Hydrogen in a hard sphere with a field gradient

In atomic units and without spin, H = ½p² − 1/r + 0.04(2z² − x² − y²) in the continuum ball r < 4, with ψ = 0 at its wall. Enclose E, the lowest level with L_z = 0 and even parity in z. Levels are counted within that sector.

Bounds are rounded outwards (lower ones and floors down, upper ones up). Gaps come from the printed numbers.

Split off U = 0.04(2z² − x² − y²), which is at least −0.64 in the ball. The rest separates, and local energies bound its first levels:
level | orbital | at least | with U = −0.64
1 | 1s | −0.4833 | −1.1233
2 | 2s | 0.4202 | −0.2198
3 | 3d | 0.6213 | −0.0187
4 | 5g | 1.7299 | 1.0899

Try f = (4 − r)Y(0, 0), where Y(ℓ, m) are normalized spherical harmonics with Condon–Shortley signs.
  (2z² − x² − y²)Y(0, 0) = r²[(2√5/5)Y(2, 0)], and ⟨r²⟩ = 32/7.
With ⟨½p²⟩ = 5/16 and ⟨1/r⟩ = 5/8, E ≤ 0.3125 − 0.625 ≤ −0.3125, and the variance is 0.2148. Temple's bound E ≥ ⟨H⟩ − variance/(ρ − ⟨H⟩) needs a floor ρ under level 2 but above ⟨H⟩, and −0.2198 is one.

To raise it, replace U by sU − 0.64(1 − s), so that every level rises with s. A floor ρ for one level then stays valid at larger s. There, each negative root of (H − ρ)v = μ(H − ρ)²v in a basis gives a floor ρ + 1/μ for one of the levels below (Lehmann). With 56 polynomials, and each s chosen beforehand from their Ritz values:
s | floor used | new floors, from level 1 | seconds, given the matrices
1 | 1.0899 for level 4 | −0.4941, 0.3136, 0.8295 | 0.003
With ρ = 0.3136 as the floor for level 2, the single function f gives E ≥ −0.31250 − 0.2148/0.6261 ≥ −0.66. Four orthogonal functions, each normalized, do better:
function | row of H | row of H² | coefficient
(4 − r)Y(0, 0) | −0.313, 0.331, 0.198, 0 | 0.3124, 0.0413, 0.1849, 0.1563 | 15
(4 − r)(r − 2)Y(0, 0) | 0.331, 0.438, 0.209, 0.144 | 0.0413, 0.9942, 0.5059, 0.7470 | −1
r²(4 − r)Y(2, 0) | 0.198, 0.209, 0.936, 0.565 | 0.1849, 0.5059, 1.6926, 3.6735 | −3
r²(4 − r)(r − 14/5)Y(2, 0) | 0, 0.144, 0.565, 2.719 | 0.1563, 0.7470, 3.6735, 14.7422 | 1
That mixture has ⟨H⟩ ≈ −89.018/236 ≈ −0.377, ⟨H²⟩ ≈ 67.5692/236 ≈ 0.2863 and variance 0.144, so −0.59 ≤ E ≤ −0.37.

Lehmann's lower bound is Temple's for the best mixture. Here it and Ritz's upper bound use polynomials in r, x, y and z that vanish at the wall, and Δ ≈ 0.808 is the distance to level 2.
degree | functions | Lehmann from −0.2198 | Lehmann from 0.3136 | Ritz | gap/Δ | seconds, given the matrices
1 | 1 | −2.7 | −0.66 | −0.31 | 0.43 | 0.003
2 | 2 | −1.18 | −0.63 | −0.43 | 0.25 | 0.003
3 | 4 | −0.70 | −0.546 | −0.486 | 0.074 | 0.003
4 | 6 | −0.514 | −0.4991 | −0.4934 | 0.0071 | 0.003
5 | 9 | −0.4957 | −0.49433 | −0.49395 | 4.7e-4 | 0.003
7 | 16 | −0.494016 | −0.4940038 | −0.4940018 | 2.5e-6 | 0.003
9 | 25 | −0.494002273 | −0.494002212 | −0.494002188 | 3.0e-8 | 0.003

The best function has ⟨2z² − x² − y²⟩ ≈ −0.530 (f has 0), and its largest weights are 0.9910 on Y(0, 0), 0.0089 on Y(2, 0), 7.3e-5 on Y(4, 0) and 3.6e-7 on Y(6, 0) (uncertified).

Scaling the applied field:
factor | steps in s | level 2's floor before | after | lower | upper
0.1 | 0 | 0.3562 | 0.3562 | −0.483381 | −0.483379
0.3 | 1 | 0.2282 | 0.4044 | −0.484275 | −0.484273
0.7 | 1 | −0.0278 | 0.3571 | −0.488592 | −0.488591
1 | 1 | −0.2198 | 0.3136 | −0.494003 | −0.494002
1.3 | 2 | −0.4118 | 0.2665 | −0.501338 | −0.501336